A donor in a square quantum well in a strong magnetic field

A unit charge sits at the origin, and the electron is kept to 0 < z < 1 by hard walls, with no image forces. In effective atomic units the nonrelativistic electron has H = ½(p + A)² − 500 − 1/r, with A = 500(−y, x, 0), so B = 1000, and the lowest Landau level is at 0. In the 3D continuum, enclose E, the lowest level with L_z = 0.

Bounds, including those on constants and percentages, are rounded outwards (lower ones down, upper ones up), as are the least and greatest depths. Gaps and percentages come from the printed numbers.

Since 1/r ≤ 1/z, one-dimensional hydrogen gives E ≥ −1/2. Binding is measured from the empty well's lowest level, ½π² ≈ 4.934802.

The Landau level n costs 1000n. Let Vₙ(z) be the attraction's element between levels 0 and n. A unit charge at the origin has V₀ = √500·g, with ζ = √500·|z| and g = √π exp(ζ²) erfc ζ. That peaks at √(500π) ≤ 39.7, where (Vₙ/V₀)² = 1/4, 9/64 and 25/256 for n = 1, 2, 3, and falls as 1/|z| − 0.001/|z|³. On n ≥ 1, a computed matrix norm gives 1/r ≤ 1.61n√B, so the attraction and E use at most 1.61/√1000 + 4.9349/1000 ≤ 0.056 of those levels' cost. Completing the square on them puts E between the lowest levels of the 1D wells V₀ and
  W = V₀ + Y/0.944,  Y = Σ Vₙχₙ over all n ≥ 1.
Freezing z gives χₙ = Vₙ/(1000n), and Schur's test allows the smoothed χₙ = (1000n + ½p_z²)⁻¹Vₙ, taken on the whole line. The table's Y is summed from unrounded Vₙ.
z | axial attraction | V₀ | V₁ | V₂ | frozen Y | smoothed Y
0 | ∞ | 39.6 | 19.8 | 15 | 0.69 | 0.35
0.01 | 100 | 31.3 | 12.2 | 7.8 | 0.20 | 0.16
0.02 | 50.0 | 25.5 | 7.86 | 4.2 | 0.075 | 0.076
0.04 | 25.0 | 18.2 | 3.61 | 1.4 | 0.014 | 0.019
0.08 | 12.5 | 11.1 | 1.06 | 0.23 | 0.0011 | 0.0018
0.2 | 5.00 | 4.88 | 0.109 | 0.0068 | 1.2e-5 | 1.4e-5
0.8 | 1.25 | 1.25 | 0.00194 | 8.9e-6 | 3.7e-9 | 3.8e-9

The nodes of u″ = −q²u, q² = 2(depth + ε), count the levels below ε. Take ε = 2.13 with the frozen W's greatest depth in each step, and ε = 2.66 with V₀'s least. Start from u(0) = 0, and carry q and u′/u unrounded.
z | greatest | q | final u′/u | least | q | final u′/u
0 to 0.06 | 40.4 | 9.22 | 14.9 | 13.8 | 5.74 | 16.0
0.06 to 0.1 | 13.9 | 5.66 | 8.48 | 9.18 | 4.87 | 9.13
0.1 to 0.13 | 9.22 | 4.76 | 6.20 | 7.29 | 4.46 | 6.68
0.13 to 0.17 | 7.33 | 4.35 | 4.35 | 5.68 | 4.08 | 4.73
0.17 to 0.2 | 5.7 | 3.96 | 3.43 | 4.86 | 3.88 | 3.75
0.2 to 0.24 | 4.89 | 3.75 | 2.51 | 4.09 | 3.67 | 2.78
0.24 to 0.28 | 4.11 | 3.53 | 1.83 | 3.51 | 3.51 | 2.06
0.28 to 0.33 | 3.53 | 3.36 | 1.15 | 3 | 3.36 | 1.34
0.33 to 0.37 | 3.01 | 3.21 | 0.703 | 2.68 | 3.27 | 0.868
0.37 to 0.42 | 2.7 | 3.11 | 0.209 | 2.36 | 3.17 | 0.347
0.42 to 0.48 | 2.37 | 3.00 | −0.333 | 2.07 | 3.08 | −0.223
0.48 to 0.54 | 2.08 | 2.90 | −0.861 | 1.84 | 3.00 | −0.779
0.54 to 0.61 | 1.86 | 2.82 | −1.52 | 1.63 | 2.93 | −1.47
0.61 to 0.72 | 1.64 | 2.75 | −2.87 | 1.38 | 2.84 | −2.87
0.72 to 1 | 1.39 | 2.65 | −811 | 0.998 | 2.70 | 2110 (after a node)
With 0 and 1 nodes, 2.13 ≤ E ≤ 2.66.

With fine steps, and χ₁ to χ_N smoothed and used in the trial f(z)(|0⟩ + Σχₙ|n⟩):
N | lower | upper | gap/binding | seconds
0 | 2.43639 | 2.43667 | 0.011% | 0.09
1 | 2.43638 | 2.43665 | 0.011% | 0.09
Relative gaps use the electron's binding energy at the best upper bound, 2.498152. The adiabatic approximation, which keeps V₀ alone, has its level between 2.43645 and 2.43667. So the fine steps account for a gap of at most 0.0089%, and that approximation misses at most 0.012% of the binding. The binding energy is overstated 2.2 times by 1/r ≤ 1/z.

The adiabatic state has ⟨V₀⟩ ≈ 2.61, ⟨z⟩ ≈ 0.47 and √⟨z²⟩ ≈ 0.505 (uncertified), and rms distance from the axis √(2/1000) ≈ 0.0447.

Varying B:
B | lower | upper
1000 | 2.43638 | 2.43665
3000 | 2.40110 | 2.40133
7000 | 2.38776 | 2.38798
15000 | 2.38130 | 2.38153
30000 | 2.37803 | 2.37826